Combining N-representability conditions on a budget: 8 electrons in 7 orbitals of aniline

Aniline (C₆H₇N, SMILES Nc1ccccc1, with its heavy atoms numbered from the left). Bond lengths in Å: C2–C3, C5–C6, C2–C7 1.39; C3–C4, C6–C7 1.38; C3–H10 1.08. We keep 8 electrons in 7 localized RHF/6-31G orbitals, and freeze the other 42. Filled in the mean field: 1 = σ(C3–H10), 2 = sp(N), 3 = π(C2–C3–C4), 4 = π(C2–C7–C6). Empty: 5 = πy*(C5–C6–C7), 6 = π*(C3–C2–C7), 7 = σ*(C3–H10).

H = Σ h_pq E_pq + ½ Σ (pq|rs)(E_pq E_rs − δ_qr E_ps), where E_pq = a_p†a_q + b_p†b_q, and a and b annihilate up and down electrons. Our bounds are for this finite model, defined by these rounded integrals, with h_pq = h_qp, (pq|rs) = (qp|rs) = (rs|pq) and all others zero. Repulsion integrals under 12 were replaced by their mean field. All energies are in millihartree.
h11 = −2878, h22 = −2354, h33 = −2416, h44 = −2058, h55 = −1449, h66 = −2083, h77 = −1974, h12 = 1, h17 = −194, h23 = 32, h24 = 58, h25 = −15, h26 = −26, h34 = −177, h35 = 126, h36 = −37, h45 = −88, h46 = 155, h56 = 87
(11|11) = 689, (11|22) = 205, (11|33) = 375, (11|44) = 186, (11|55) = 175, (11|66) = 294, (11|77) = 647, (22|22) = 652, (22|33) = 211, (22|44) = 211, (22|55) = 160, (22|66) = 308, (22|77) = 200, (33|33) = 401, (33|44) = 248, (33|55) = 231, (33|66) = 339, (33|77) = 376, (44|44) = 401, (44|55) = 355, (44|66) = 339, (44|77) = 189, (55|55) = 442, (55|66) = 261, (55|77) = 178, (66|66) = 448, (66|77) = 296, (77|77) = 656
(13|13) = 20, (17|17) = 160, (26|26) = 36, (34|34) = 24, (35|35) = 22, (36|36) = 63, (37|37) = 13, (45|45) = 73, (46|46) = 63, (56|56) = 28
(11|23) = 13, (11|26) = 19, (11|34) = 12, (11|35) = −55, (11|36) = 73, (11|46) = −30, (11|56) = −31, (22|25) = 15, (22|26) = −97, (22|34) = 35, (22|36) = −39, (22|45) = 24, (22|46) = −39, (33|17) = 78, (33|26) = 28, (33|34) = 14, (33|35) = −40, (33|36) = 37, (33|46) = −37, (33|56) = −22, (44|17) = 27, (44|26) = 28, (44|34) = 14, (44|35) = 22, (44|36) = −37, (44|45) = 40, (44|46) = 37, (44|56) = 49, (55|17) = 26, (55|26) = 23, (55|34) = −22, (55|35) = 43, (55|45) = −39, (55|46) = 43, (55|56) = 19, (66|17) = 55, (66|23) = −12, (66|24) = −12, (66|26) = 28, (66|34) = 52, (66|35) = −19, (66|36) = −50, (66|45) = 45, (66|46) = −50, (66|56) = 19, (77|23) = 13, (77|26) = 20, (77|34) = 12, (77|35) = −54, (77|36) = 73, (77|46) = −30, (77|56) = −31
(13|16) = 14, (13|37) = 14, (17|35) = −15, (17|36) = 25, (23|36) = 14, (24|46) = 14, (34|36) = −22, (34|45) = 20, (34|46) = −22, (35|36) = −16, (35|45) = −16, (35|46) = 12, (36|46) = 21, (36|56) = −18, (45|46) = 18, (45|56) = 27, (46|56) = 22

What is the best lower bound on the energy E of the lowest singlet that we can find, if the conditions that we add to P, Q and G may cost 5000 in all? The variational 2-RDM (two-electron reduced density matrix) lower bound, or bootstrap, is a semidefinite program. Its unknowns are the one- and two-body moments (expectation values), and it minimizes ⟨H⟩ under conditions that the true state meets. The moments that it finds, the minimizer, need not be those of any state. They can be taken real, and averaged over spin rotations. We start with the sum rules ⟨N⟩ = 8, ⟨E_pq N⟩ = 8⟨E_pq⟩ and ⟨S²⟩ = 0, and with ⟨O†O⟩ ≥ 0 for every O that removes two electrons (the P condition), adds two (Q) or moves one (G).

For orbital 1, say, α1 = a1†a1, β1 = b1†b1, α1′ = 1 − α1, n1 = E11, m1 = 2 − n1, S1 is its spin, and s1 and d1 project on single and double occupation. A configuration lists the number of electrons in each orbital. The upper bound comes from a trial state, here the lowest singlet eigenvector, at −11648.913. Its main configurations, with their weights rounded down, are 2222000 96.7%, 0222002 0.74%, 2220200 0.64%, 2202020 0.44%, 2220020 0.29%, 2211200 0.16%. Numbers are computed in floating point unless they are called proved. Proved bounds are rounded outwards. Unproved energies and gains can be off by 1 in their last digit, as we round them so that they add up. Working uses the printed numbers, an expectation value given without working uses the unrounded moments, and a 0 may be a small number rounded.

P, Q and G give −11651.184, which leaves a gap of 2.271. We show a few of the moments, rounded, in units of 10⁻⁵. We mostly pick ones that differ a lot from the trial state's, or that a test below depends on.
moment | meaning | trial state | minimizer
d7 | σ*(C3–H10) doubly occupied | 768 | 832
m1m4 | holes in σ(C3–H10) times holes in π(C2–C7–C6) | 43 | 1954
m1n7 | holes in σ(C3–H10) times electrons in σ*(C3–H10) | 3171 | 3329
m3n7 | holes in π(C2–C3–C4) times electrons in σ*(C3–H10) | 166 | 1470
m4n7 | holes in π(C2–C7–C6) times electrons in σ*(C3–H10) | 43 | 2081
S1·S7 | spin correlation of σ(C3–H10) and σ*(C3–H10) | −87 | −100
E54² | a pair from π(C2–C7–C6) to πy*(C5–C6–C7) | −16062 | −17908
Against the trial state, the minimizer changes the terms of H that move no electrons by +3.10. Among the others, it saves most on moving a pair from π(C2–C7–C6) to πy*(C5–C6–C7) (−1.35), then a pair from π(C2–C3–C4) to π*(C3–C2–C7) (−0.95), then a pair from π(C2–C7–C6) to π*(C3–C2–C7) (−0.79).
With K = n5 + n6 + n7 electrons excited, ⟨K(K − 1)⟩/⟨K⟩ would be 1 for double excitations alone. It is 1.02 in the trial state and 2.25 in the minimizer, whose excitations come in larger bunches.

Erdahl's T1 condition is ⟨O†O + OO†⟩ ≥ 0 for any sum O of products of three annihilators. The three-body terms cancel. T2 is like T1, but for products of a creator followed by two annihilators. The negative eigenvalues of the whole T1 matrix, over spin orbitals, add up to −10508 in those units, with most weight on products of the orbitals 456 (11%), 137 (10%), 457 (8%) and 136 (7%). Those of T2 add up to −50289, led by 3†45 (4%), 4†45 (3%), 6†36 (3%) and 7†17 (2%).

To find the numbered tests, we scan thousands of simple inequalities at the minimizer, and pick a few that it breaks, favouring short ones with a large estimated gain.

(1) The spin of σ(C3–H10) can couple to σ*(C3–H10) only while that holds one electron, and S1·S7 is −¾ in a singlet and ¼ in a triplet. So S1·S7 ≥ −¾ s7.
⟨¾ s7 + S1·S7⟩ = ¾(107) + (−100) = −19.75, which is impossible. The trial state gives 0.1.

(2) X = α1′ + β1′ + α3′ − α7 − β7 takes integer values, so X(X − 1) ≥ 0.
⟨½X(X − 1)⟩ = ⟨α7 + β7 + α1′β1′ + α1′α3′ + β1′α3′ − α1′α7 − β1′α7 − α1′β7 − β1′β7 − α3′α7 − α3′β7 + α7β7⟩ = 886 + 886 + 779 + 261 + 224 − 866 − 799 − 799 − 866 − 392 − 343 + 832 = −197, which is impossible. The trial state gives 4.3.

(3) This tests the amplitude for moving an electron from π(C2–C3–C4) to π*(C3–C2–C7) with the T1 operators u = a1b3a7 and v = b1a6a7, writing (u,v) for ⟨u†v + vu†⟩.
(u,u) = ⟨α1β3α7 + α1′β3′α7′⟩ = ⟨α7 + α1′β3′ − α1′α7 − β3′α7⟩ = 886 + 224 − 866 − 343 = −99, which is already impossible
(v,v) = ⟨β1α6α7 + β1′α6′α7′⟩ = ⟨β1′ − β1′α6 − β1′α7 + α6α7⟩ = 866 − 375 − 799 + 474 = 166
(u,v) = ⟨−a6†b1†b3a1⟩ = 102
For O = 2u − v, (O,O) = 4(−99) + 166 − 4(102) = −638, which is impossible. The trial state gives 57.

(4) X = α1′ + α3′ − α7 takes integer values, so X(X − 1) ≥ 0.
⟨½X(X − 1)⟩ = ⟨α7 + α1′α3′ − α1′α7 − α3′α7⟩ = 886 + 261 − 866 − 392 = −111, which is impossible. The trial state gives 0.

T2′ extends T2 by letting each of its two squares add its own single annihilators, on any of the same orbitals, to O. Braces limit O to some orbitals. Three sets in braces give the orbitals for each of O's three factors. Doublet or quartet limits O to that spin. We can ask that a few orbitals have a positive reduced density matrix, with only the electron numbers and spins that the other orbitals can complete. Its higher moments are new unknowns, shared with any other condition on those orbitals. Three-positivity is ⟨O†O⟩ ≥ 0 for every O with terms of degree one and three, with the three-body moments as new unknowns.
A condition's cost is its number of Lagrange multipliers: one for an equation or inequality, and r(r + 1)/2 for each spin block with r rows, which makes 3724 for P, Q and G. Its least eigenvalue is that of its matrix at the current minimizer, in the moments' units, with a row for each distinct product of operators. Its gain is the rise in the bound when we add it and solve again. A density matrix has a row for each allowed state. Higher moments are chosen to make the least eigenvalue as large as possible, even where kept conditions share them.
These are the candidates, each tried on its own. Some come from the tests. The others are of types drawn at random, with any orbitals picked from many choices for a large estimated gain, at this minimizer or at the one with another candidate added.
condition | cost | least eigenvalue | gain
(a) (4) for every choice of orbitals | 35 | – | 0.222
(b) density matrix of {1,3,7} | 105 | −15 | 0.480
(c) T2′ on {1,3,7} | 606 | −201 | 0.286
(d) quartet T1 | 630 | −196 | 0.307
(e) quartet T2 on {3,4,5,6}†{1,4,5,7}{3,4,5,7} | 820 | −274 | 0.844
(f) density matrix of {3,4,5,6} | 902 | −12 | 1.656
(g) three-positivity on {4,5,6} | 1094 | −138 | 0.965
(h) T2′ on {1,3,7}†{1,7}{3,5,6,7} | 1771 | −433 | 0.410

Do the gains add? We try some pairs.
conditions | cost | sum of their gains | gain together
(a) and (b) | 140 | 0.702 | 0.494
(a) and (c) | 641 | 0.508 | 0.432
(a) and (g) | 1129 | 1.187 | 1.073
(b) and (c) | 711 | 0.766 | 0.480
(b) and (d) | 735 | 0.787 | 0.547
(b) and (g) | 1199 | 1.445 | 1.238
(c) and (f) | 1508 | 1.942 | 1.799
(d) and (f) | 1532 | 1.963 | 1.784
(e) and (f) | 1722 | 2.500 | 1.790
(e) and (h) | 2591 | 1.254 | 1.114
(f) and (h) | 2673 | 2.066 | 1.856
(g) and (h) | 2865 | 1.375 | 1.223
Of these pairs, (e) and (f) overlap most, by 0.710. No pair gains much more than its parts.

These are all the combinations that fit the budget and leave no room for another candidate.
conditions | cost | sum of their gains | gain together
(a), (b), (c), (d), (e), (f) and (g) | 4192 | 4.760 | 1.976
(a), (b), (c), (d), (e), (f) and (h) | 4869 | 4.205 | 2.033
(a), (b), (c), (d), (g) and (h) | 4241 | 2.670 | 1.449
(a), (b), (c), (e), (g) and (h) | 4431 | 3.207 | 1.562
(a), (b), (c), (f), (g) and (h) | 4513 | 4.019 | 1.984
(a), (b), (d), (e), (g) and (h) | 4455 | 3.228 | 1.601
(a), (b), (d), (f), (g) and (h) | 4537 | 4.040 | 2.028
(a), (b), (e), (f), (g) and (h) | 4727 | 4.577 | 2.007
(a), (c), (d), (e), (g) and (h) | 4956 | 3.034 | 1.593
We keep (a), (b), (c), (d), (e), (f) and (h). Adding up the separate gains would have chosen (a), (b), (c), (d), (e), (f) and (g), and lost 0.057.

The gap is now 0.238. What is still wrong with the minimizer? The unit is now 10⁻⁶.
moment | meaning | trial state | minimizer
d7 | σ*(C3–H10) doubly occupied | 7682 | 7791
m1m4 | holes in σ(C3–H10) times holes in π(C2–C7–C6) | 430 | 14109
m4n7 | holes in π(C2–C7–C6) times electrons in σ*(C3–H10) | 431 | 14226
E73² | a pair from π(C2–C3–C4) to σ*(C3–H10) | −12799 | −21305
E72E47 | electrons from sp(N) to σ*(C3–H10) and from σ*(C3–H10) to π(C2–C7–C6) | 11 | 245
Against the trial state, the minimizer changes the terms of H that move no electrons by +0.640. Among the others, it saves most on moving a pair from π(C2–C3–C4) to σ*(C3–H10) (−0.111), then two electrons from σ(C3–H10) and π(C2–C3–C4) to π*(C3–C2–C7) and σ*(C3–H10) (−0.107), then an electron from π(C2–C3–C4) to π*(C3–C2–C7) (−0.074).
⟨K(K − 1)⟩/⟨K⟩ is 1.48, against 1.02 in the trial state.

The negative eigenvalues of T1 add up to −7521, led by 137 (13%), 457 (10%), 456 (9%) and 357 (8%). Those of T2 add up to −61847, led by 7†17 (9%), 1†17 (5%), 7†77 (4%) and 1†11 (3%).

(5) This tests the amplitude for moving an electron from sp(N) to π(C2–C7–C6) with the T2 operators u = b1†a1a2, v = b7†a2a7 and w = b2†a2a4.
(u,u) = ⟨α1β1′α2 + α1′β1α2′⟩ = ⟨β1′ − α1′β1′ + α1′α2′ − β1′α2′⟩ = 8308 − 7676 + 11 − 11 = 632
(v,v) = ⟨α2α7β7′ + α2′α7′β7⟩ = ⟨α7 − α2′α7 + α2′β7 − α7β7⟩ = 8424 − 109 + 91 − 7791 = 615
(w,w) = ⟨α2β2′α4 + α2′β2α4′⟩ = ⟨β2′ − α2′β2′ + α2′α4′ − β2′α4′⟩ = 823 − 703 + 34 − 70 = 84
(u,v) = ⟨a1†b7†b1a7⟩ = 615
(u,w) = ⟨a4†b1†b2a1⟩ = 3
(v,w) = ⟨−a4†b7†b2a7⟩ = −84
For O = 3u − 3v − 2w, (O,O) = 9(632) + 9(615) + 4(84) − 18(615) − 12(3) + 12(−84) = −555, which is impossible. The trial state gives 203.

Leaving out each addition in turn would lose 0.000, 0.009, 0.000, 0.026, 0.005, 0.809 and 0.057. So T2′ on {1,3,7}, for one, could now be dropped. For comparison, P, Q and G would leave 0.311 with all of T1 at a cost of 6958, or 0.028 with all of T2′ at a cost of 74781.

For the conditions that we kept, the Lagrange multipliers write H as a constant plus terms with nonnegative expectation values (a sum-of-squares certificate, too long to print). Rounding them and the trial state, checking in exact arithmetic and rounding the result outwards proves −11649.152 ≤ E ≤ −11648.913.
Evaluating the certificate in the trial state shows where the remaining gap is, rounded so as to add up: 0.022 in P, 0.031 in Q, 0.100 in G, 0.011 in the density matrix of {1,3,7}, 0.005 in quartet T1, 0.008 in quartet T2 on {3,4,5,6}†{1,4,5,7}{3,4,5,7}, 0.045 in the density matrix of {3,4,5,6} and 0.016 in T2′ on {1,3,7}†{1,7}{3,5,6,7}. The other conditions have under 0.001 each.